Casimir bounds for Fe₇Ni as a ring of 8

Sites 1…7 are Fe³⁺ (s = 5/2); site 8 is Ni²⁺ (s = 1). H = Σ J Sᵢ·Sⱼ over 8 bonds (model values, cm⁻¹):
J = 20 on 1–2, 2–3, 3–4, 4–5, 5–6, 6–7
J = 16 on 1–8, 7–8
Bound E₀, the lowest of its 839,808 energies, by splitting H into solvable pieces.

Bounds are rounded outwards (lower ones down, upper ones up). Gaps, the slack and its shares come from the printed numbers.

If H is a sum of pieces, E₀ is at least the sum of their lowest eigenvalues. S(A) sums the spins on the sites A, so S(A)² = Σ s(s+1) + 2Σ Sᵢ·Sⱼ. Two such spins of sizes a and b, coupled to c (written a ⊗ b → c), have S(A)·S(B) = [c(c+1) − a(a+1) − b(b+1)]/2. Images are under (1 7)(2 6)(3 5).

Minimizing each bond, E₀ ≥ −6×20×(5/2)×(5/2 + 1) − 2×16×1×(5/2 + 1) = −1162. That would need S₂·S(1,3) = −2×8.75 = −17.5, below its minimum −15.

A star is a site with some of its neighbours. A linear program shares the couplings among stars:
  20 S₂·S(1,3) ≥ −20×(5/2)×(5 + 1) = −300; likewise S₆·S(5,7)
  20 S₄·S(3,5) ≥ −20×(5/2)×(5 + 1) = −300
  16 S₈·S(1,7) ≥ −16×1×(5 + 1) = −96
So E₀ ≥ −2×300 − 300 − 96 = −996.

Any state's mean energy bounds E₀ from above. A collinear state with 2, 4, 6, 8 down satisfies every bond and gives −6×125 − 2×40 = −830. In a coupled state Sᵢ acts as gᵢS(A) (projection theorem), with g = 1 at first. Joining A to B adds the energy K times the product S(A)·S(B), where K = Σ J gᵢgⱼ over the bonds between them:
  Align S(2,8) to 7/2: g = 2/7 for s = 1 and 5/7 for s = 5/2.
  Align S(5,7) to 5: g = 1/2.
  S(5,7) with S₆, 5 ⊗ 5/2 → 5/2: product (8.75 − 30 − 8.75)/2 = −15, K = 2×20×(1/2) = 20, energy −300; g scales by (30 − 15)/8.75 = 12/7 and −5/7.
  S₃ with S(5,6,7), 5/2 ⊗ 5/2 → 5: product (30 − 8.75 − 8.75)/2 = 6.25, K = 0, energy 0; g scales by 1/2 and 1/2.
  S(3,5,6,7) with S₄, 5 ⊗ 5/2 → 5/2: product (8.75 − 30 − 8.75)/2 = −15, K = 20×(1/2) + 20×(3/7) = 130/7, energy −1950/7; g scales by (30 − 15)/8.75 = 12/7 and −5/7.
  S₁ with S(3…7), 5/2 ⊗ 5/2 → 5: product (30 − 8.75 − 8.75)/2 = 6.25, K = 0, energy 0; g scales by 1/2 and 1/2.
  S(1,3…7) with S(2,8), 5 ⊗ 7/2 → 3/2: product (3.75 − 30 − 15.75)/2 = −21, K = 20×(1/2)×(5/7) + 16×(2/7)×(1/2) + 20×(3/7)×(5/7) + 16×(2/7)×(18/49) = 5910/343, energy −17730/49.
So E₀ ≤ −300 − 1950/7 − 17730/49 = −46080/49, with S = 3/2.

method | certified E₀ | relative gap to −968.49
8 bonds | ≥ −1162.00 | 20%
+ 8 stars | ≥ −996.00 | 2.8%
+ mixtures of S(A)², S(B)², S(A)·S(B) (0.3 s) | ≥ −996.00 | 2.8%
SDP, ⟨O†O⟩ ≥ 0 for O linear in the spins (16 moments, <0.1 s) | ≥ −1183.87 | 22%
SDP, O quadratic (230 moments, 0.4 s) | ≥ −971.05 | 0.26%
collinear | ≤ −830.00 | 14%
coupled | ≤ −940.40 | 2.9%
matrix-product state (80 multiplets kept, S = 3/2, 2 s) | ≤ −968.49 | 0

Uncertified ⟨Sᵢ·Sⱼ⟩, averaged over images, in the matrix-product state (coupled state in brackets): −7.56 (−7.50) on 1–2, −2.88 (−2.60) on 1–8, −7.12 (−6.96) on 2–3, −7.23 (−6.96) on 3–4. The last split's slack, −968.49 + 996 = 27.51, divides among its pieces by how far their means in that state (from unrounded correlations) exceed their minima:
piece | mean | minimum | share with images
20 S₂·S(1,3) | −293.65 | −300 | 46%
20 S₄·S(3,5) | −289.2 | −300 | 39%
16 S₈·S(1,7) | −92.0 | −96 | 15%